Casimir bounds for Fe₅ as an edge-capped square

All 5 sites are Fe³⁺ (s = 5/2). H = Σ J Sᵢ·Sⱼ over 6 bonds (model values, cm⁻¹):
J = 50 on 1–2, 1–4, 2–3, 3–4
J = 10 on 1–5, 2–5
Bound E₀, the lowest of its 7776 energies, by splitting H into solvable pieces.

Bounds are rounded outwards (lower ones down, upper ones up). Gaps, the slack and its shares come from the printed numbers.

If H is a sum of pieces, E₀ is at least the sum of their lowest eigenvalues. S(A) sums the spins on the sites A, so S(A)² = Σ s(s+1) + 2Σ Sᵢ·Sⱼ. Two such spins of sizes a and b, coupled to c (written a ⊗ b → c), have S(A)·S(B) = [c(c+1) − a(a+1) − b(b+1)]/2. Images are under (1 2)(3 4).

Minimizing each bond, E₀ ≥ −4×50×(5/2)×(5/2 + 1) − 2×10×(5/2)×(5/2 + 1) = −1925. That would need S₁·S(2,4,5) = −3×8.75 = −26.25, below its minimum −21.25.

A star is a site with some of its neighbours. A linear program shares the couplings among stars:
  10 S₁·S(2,4,5) ≥ −10×(5/2)×(15/2 + 1) = −212.5; likewise S₂·S(1,3,5)
  15 S₁·S(2,4) ≥ −15×(5/2)×(5 + 1) = −225; likewise S₂·S(1,3)
  25 S₃·S(2,4) ≥ −25×(5/2)×(5 + 1) = −375; likewise S₄·S(1,3)
Pairs in several pieces get their full J: 2×15 + 2×10 = 50 on 1–2; 25 + 15 + 10 = 50 on 1–4; 2×25 = 50 on 3–4 (and pairs equivalent by symmetry). So E₀ ≥ −2×212.5 − 2×225 − 2×375 = −1625. No weights do better: ⟨Sᵢ·Sⱼ⟩ = −8.75 on 1–2, 3–4; −6.25 on 1–4, 1–5, 2–3, 2–5 obeys all such inequalities at this energy. But it makes S(1,2,5)² = 26.25 + 2×(−8.75 − 2×6.25) = −16.25, below its minimum 0.75.

Adding triangles:
  20 S₁·S(2,4) ≥ −20×(5/2)×(5 + 1) = −300; likewise S₂·S(1,3)
  5 S(1,2,5)² ≥ 5×(1/2)×(3/2) = 3.75
  25 S₃·S(2,4) ≥ −25×(5/2)×(5 + 1) = −375; likewise S₄·S(1,3)
  5 S₁·S₄ ≥ −5×(5/2)×(5/2 + 1) = −43.75; likewise S₂·S₃
Pairs in several pieces get their full J: 2×20 + 10 = 50 on 1–2; 25 + 20 + 5 = 50 on 1–4; 2×25 = 50 on 3–4 (and pairs equivalent by symmetry). Subtract the squares' s(s+1) terms, 15×8.75 = 131.25. So E₀ ≥ −2×300 + 3.75 − 2×375 − 2×43.75 − 131.25 = −1565. Bicliques such as S(1,3)·S(2,4) gain nothing.

S(A)², S(B)² and S(A)·S(B) commute, so mixed pieces are solvable too, bonded or not:
  6.1 S₁·S(2,4,5) + 1.2 S(2,4,5)² is least at 5/2 ⊗ 11/2 → 3: 6.1×(−16.25) + 1.2×35.75 = −56.225 [2 images]
  18.9 S₁·S(2,4) ≥ −18.9×(5/2)×(5 + 1) = −283.5; likewise S₂·S(1,3)
  −2.4 S₃·S(1,5) + 0.75 S(1,5)² is least at 5/2 ⊗ 4 → 13/2: −2.4×10 + 0.75×20 = −9 [2 images]
  25 S₃·S(2,4) ≥ −25×(5/2)×(5 + 1) = −375; likewise S₄·S(1,3)
Pairs in several pieces get their full J: 2×18.9 + 2×6.1 = 50 on 1–2; 2.4 − 2.4 = 0 on 1–3, 3–5; 25 + 18.9 + 6.1 = 50 on 1–4; 6.1 + 2.4 + 1.5 = 10 on 1–5; 2×25 = 50 on 3–4 (and pairs equivalent by symmetry). Subtract the squares' s(s+1) terms, 10.2×8.75 = 89.25. So E₀ ≥ −2×56.225 − 2×283.5 − 2×9 − 2×375 − 89.25 = −1536.7.

Any state's mean energy bounds E₀ from above. A collinear state with 2, 4 down frustrates 1–5 and gives −4×312.5 − 62.5 + 62.5 = −1250. In a coupled state Sᵢ acts as gᵢS(A) (projection theorem), with g = 1 at first. Joining A to B adds the energy K times the product S(A)·S(B), where K = Σ J gᵢgⱼ over the bonds between them:
  Align S(1,3) to 5: g = 1/2.
  Align S(2,4) to 5: g = 1/2.
  S(1,3) with S(2,4), 5 ⊗ 5 → 0: product (0 − 30 − 30)/2 = −30, K = 4×50×(1/2)×(1/2) = 50, energy −1500.
So E₀ ≤ −1500, with S = 5/2 carried by S₅.

method | certified E₀ | relative gap to −1502.4
6 bonds | ≥ −1925.0 | 28%
+ 11 stars | ≥ −1625.0 | 8.2%
+ 1 triangle | ≥ −1565.0 | 4.2%
+ 1 biclique | ≥ −1565.0 | 4.2%
8 pieces as above | ≥ −1536.7 | 2.3%
best mixed pieces found (<0.1 s) | ≥ −1536.6 | 2.3%
SDP, ⟨O†O⟩ ≥ 0 for O linear in the spins (6 moments, <0.1 s) | ≥ −1756.6 | 17%
SDP, O quadratic (37 moments, <0.1 s) | ≥ −1504.0 | 0.11%
collinear | ≤ −1250.0 | 17%
coupled | ≤ −1500.0 | 0.16%
diagonalization (blocks ≤ 120, <0.1 s) | −1502.5 to −1502.4 | 0

Uncertified ⟨Sᵢ·Sⱼ⟩, averaged over images, in the ground state (coupled state in brackets): −7.47 (−7.50) on 1–2, −7.50 (−7.50) on 1–4, −0.25 (0.00) on 1–5, −7.47 (−7.50) on 3–4. The last split's slack, −1502.4 + 1536.7 = 34.3, divides among its pieces by how far their means in that state (from unrounded correlations) exceed their minima:
piece | mean | minimum | share with images
6.1 S₁·S(2,4,5) + 1.2 S(2,4,5)² | −46.45 | −56.225 | 57%
−2.4 S₃·S(1,5) + 0.75 S(1,5)² | −2.8 | −9 | 36%
25 S₃·S(2,4) | −374.36 | −375 | 4%
18.9 S₁·S(2,4) | −283.01 | −283.5 | 3%

Diagonalization finds S = 5/2 for the ground state. It puts other total spins, led by 3/2, above −1471.7, so at least 30.7 cm⁻¹ higher.